Ground state of a quantum graph with one independent loop and three Dirichlet ends

The wires are DE, EF, EG, FH, GI, DO, FO, HO of length 1; AB, AC, AD, GH of length 2. On each, the Hamiltonian is −d²/dx². At an end marked O, ψ = 0. At the vertices A to I, ψ is continuous and its outgoing slopes add up to zero. Bound the lowest level λ₁.

Bounds are rounded outwards (lower ones down, upper ones up), and the tabulated energies are rounded up. Gaps come from the printed bounds.

The total length is 16, and cutting AB, AC, AD or GI would isolate a part from O, so rearrangement onto an interval with one free end gives λ₁ ≥ π²/1024 ≥ 0.00963.

The torsion function w solves −w″ = 1. Its vertex values, named after the vertices, obey Σ(own − neighbour's)/ℓ = Σℓ/2, summed over a vertex's wires, of lengths ℓ:

3A − B − C − D = 6
−A + B = 2
−A + C = 2
−A + 5D − 2E = 4
−2D + 6E − 2F − 2G = 3
−2E + 6F − 2H = 3
−2E + 5G − H − 2I = 4
−2F − G + 5H = 4
−2G + 2I = 1

So (A, B, C, D, E, F, G, H, I) = (770, 862, 862, 310, 298, 181, 334, 176, 357)/46.

wire | ℓ | w, with x from the first end | maximum | ∫w | ∫w²
AB | 2 | 385/23 + 2x − x²/2 | 431/23 at B | 36.14 | 653.9
AC | 2 | 385/23 + 2x − x²/2 | 431/23 at C | 36.14 | 653.9
AD | 2 | 385/23 − 4x − x²/2 | 385/23 at A | 24.14 | 308.2
DE | 1 | 155/23 + 11x/46 − x²/2 | 6.768 at x = 11/46 | 6.69 | 44.8
EF | 1 | 149/23 − 47x/23 − x²/2 | 149/23 at E | 5.29 | 28.5
EG | 1 | 149/23 + 59x/46 − x²/2 | 167/23 at G | 6.95 | 48.4
FH | 1 | 181/46 + 9x/23 − x²/2 | 4.011 at x = 9/23 | 3.96 | 15.7
GH | 2 | 167/23 − 33x/46 − x²/2 | 167/23 at G | 11.75 | 71.1
GI | 1 | 167/23 + x − x²/2 | 357/46 at I | 7.59 | 57.7
DO | 1 | 155/23 − 287x/46 − x²/2 | 155/23 at D | 3.45 | 15.7
FO | 1 | 181/46 − 79x/23 − x²/2 | 181/46 at F | 2.05 | 5.5
HO | 1 | 88/23 − 153x/46 − x²/2 | 88/23 at H | 2.00 | 5.2

For a positive function, the least value of −w″/w is a lower bound (Barta), so λ₁ ≥ 1/max w ≥ 0.05336. As a trial state, w gives λ₁ ≤ ∫w/∫w² ≈ 146.2/1909, at most 0.07659.

A bound on λ₂ comes from the trace of the Green function. Between vertices it is the inverse R of the conductance matrix, and 46R has the lower triangle

A: 124
B: 124 216
C: 124 124 216
D: 32 32 32 32
E: 18 18 18 18 36
F: 8 8 8 8 16 25
G: 14 14 14 14 28 15 55
H: 6 6 6 6 12 13 17 27
I: 14 14 14 14 28 15 55 17 101

Setting ψ = 0 at all vertices lowers no level, and reduces Σ1/λₙ by T = Σℓ(Rᵤᵤ + Rᵤᵥ + Rᵥᵥ)/3 = (928 + 928 + 376 + 86 + 77 + 119 + 65 + 198 + 211 + 32 + 25 + 27)/138 = 512/23. It leaves the lowest levels π²/4 and π²/4. So 1/λ₁ ≤ T + 4/π², or λ₁ ≥ 0.04411, and 1/λ₂ ≤ T + 8/π² − 1/0.07659, or λ₂ ≥ 0.0998.

With more digits, the energy of w is 146.18/1908.7 ≈ 0.07659, and its variance is 16/1908.7 − 0.07659² ≈ 0.002517. Temple's bound is 0.07659 − 0.002517/(0.0998 − 0.07659), which leaves nothing. Each further step solves −v″ = w and replaces w by v. The table gives its energy and variance, and Temple's bound both with λ₂ ≥ 0.0998 and with λ₂ ≥ 0.249, which an exact count of levels proves.

step | upper | variance | lower, with 0.0998 | with 0.249 | smaller gap/upper | time so far
1 | 0.076588 | 0.002517 | no bound | 0.06198 | 19% | <1 ms
2 | 0.068164 | 0.0001209 | 0.06434 | 0.06749 | 0.99% | 2 ms
3 | 0.067554 | 8.8×10⁻⁶ | 0.067281 | 0.067505 | 0.073% | 3 ms
4 | 0.0675088 | 6.4×10⁻⁷ | 0.0674889 | 0.0675052 | 0.0053% | 5 ms